Seven impenetrable particles of unequal masses

Point particles of masses 1, 2, 2, 2, 4, 2 and 2 keep that order in a hard box of length 1. H = −Σ(1/mᵢ)∂ᵢ², and ψ vanishes at every contact, so this is a billiard in a 7-simplex. Bound its ground energy E, in units of π².

Bounds are rounded outwards (lower ones down, upper ones up). Percentages come from the printed bounds.

Equal masses m are free fermions with E = 140/m, and adding mass lowers E, so 35 ≤ E ≤ 140.

Let s₀, …, s₇ be the gaps. Their product φ is positive, and its local energy Hφ/φ, whose minimum is a lower bound (Barta), is 2/(s₀s₁) + 1/(s₁s₂) + 1/(s₂s₃) + 1/(s₃s₄) + 1/(2s₄s₅) + 1/(s₅s₆) + 1/(s₆s₇). Apply AM–GM with the weights (8, 4, 5, 5, 3, 5, 6)/36. The resulting monomial is least at s = (8, 12, 9, 10, 8, 8, 11, 6)/72, so π²E ≥ 8×36³/(6⁶·8³⁶·9⁹·10²⁵·11¹¹·12²¹)^(1/36), or E ≥ 46.15.

Dropping the kinetic energy of every (k + 1)-th particle turns it into a wall that may stand anywhere. A block between walls costs e/length², and by Hölder the blocks together cost at least (Σ∛e)³. Unequal blocks are triangles and tetrahedra, certified by finite elements. Their e and all cube roots are rounded down.

k | frozen particles | blocks' masses and e | cost
1 | 1, 3, 5, 7 | (2) 1/2; (2) 1/2; (2) 1/2 | (0.793 + 0.793 + 0.793)³ ≥ 13.46
1 | 2, 4, 6 | (1) 1; (2) 1/2; (4) 1/4; (2) 1/2 | (1 + 0.793 + 0.629 + 0.793)³ ≥ 33.23
2 | 1, 4, 7 | (2, 2) 5/2; (4, 2) 1.821 | (1.357 + 1.221)³ ≥ 17.13
2 | 2, 5 | (1) 1; (2, 2) 5/2; (2, 2) 5/2 | (1 + 1.357 + 1.357)³ ≥ 51.23
2 | 3, 6 | (1, 2) 3.643; (2, 4) 1.821; (2) 1/2 | (1.538 + 1.221 + 0.793)³ ≥ 44.81
3 | 1, 5 | (2, 2, 2) 7; (2, 2) 5/2 | (1.912 + 1.357)³ ≥ 34.93
3 | 2, 6 | (1) 1; (2, 2, 4) 5.629; (2) 1/2 | (1 + 1.778 + 0.793)³ ≥ 45.53
3 | 3, 7 | (1, 2) 3.643; (2, 4, 2) 5.861 | (1.538 + 1.802)³ ≥ 37.25
3 | 4 | (1, 2, 2) 9.163; (4, 2, 2) 5.629 | (2.092 + 1.778)³ ≥ 57.96

Each particle moves in k of its k + 1 rows, so E ≥ 13.46 + 33.23 ≥ 46.69, E ≥ (17.13 + 51.23 + 44.81)/2 ≥ 56.58 and E ≥ (34.93 + 45.53 + 37.25 + 57.96)/3 ≥ 58.55. From above, try Πsᵃ, with a power a for each gap.

gap | adjacent Σ1/m | a | Σ(1/m)/(2a − 1) | mean s
s₀ | 1 | 3/2 | 1/2 | 4/31 = 0.129
s₁ | 1 + 1/2 = 3/2 | 7/4 | 3/5 | 4.5/31 = 0.145
s₂ | 1/2 + 1/2 = 1 | 3/2 | 1/2 | 4/31 = 0.129
s₃ | 1/2 + 1/2 = 1 | 3/2 | 1/2 | 4/31 = 0.129
s₄ | 1/2 + 1/4 = 3/4 | 5/4 | 1/2 | 3.5/31 = 0.113
s₅ | 1/4 + 1/2 = 3/4 | 5/4 | 1/2 | 3.5/31 = 0.113
s₆ | 1/2 + 1/2 = 1 | 3/2 | 1/2 | 4/31 = 0.129
s₇ | 1/2 | 5/4 | 1/3 | 3.5/31 = 0.113

With Σ(2a + 1) = 31 and the fourth column's sum, Dirichlet's integral gives π²E ≤ 30×29×(59/15)/4. A polynomial factor improves on it:

degree | terms | E ≤ | excess over 58.55 | time
0 | 1 | 86.69 | 48% | 7 ms
1 | 8 | 86.18 | 47% | 7 ms
2 | 36 | 79.46 | 36% | 10 ms
3 | 120 | 78.09 | 33% | 30 ms

So 58.55 ≤ E ≤ 78.09, where the lower bound is that of k = 3. The last trial state has the mean gaps (0.127, 0.148, 0.130, 0.130, 0.118, 0.117, 0.128, 0.102).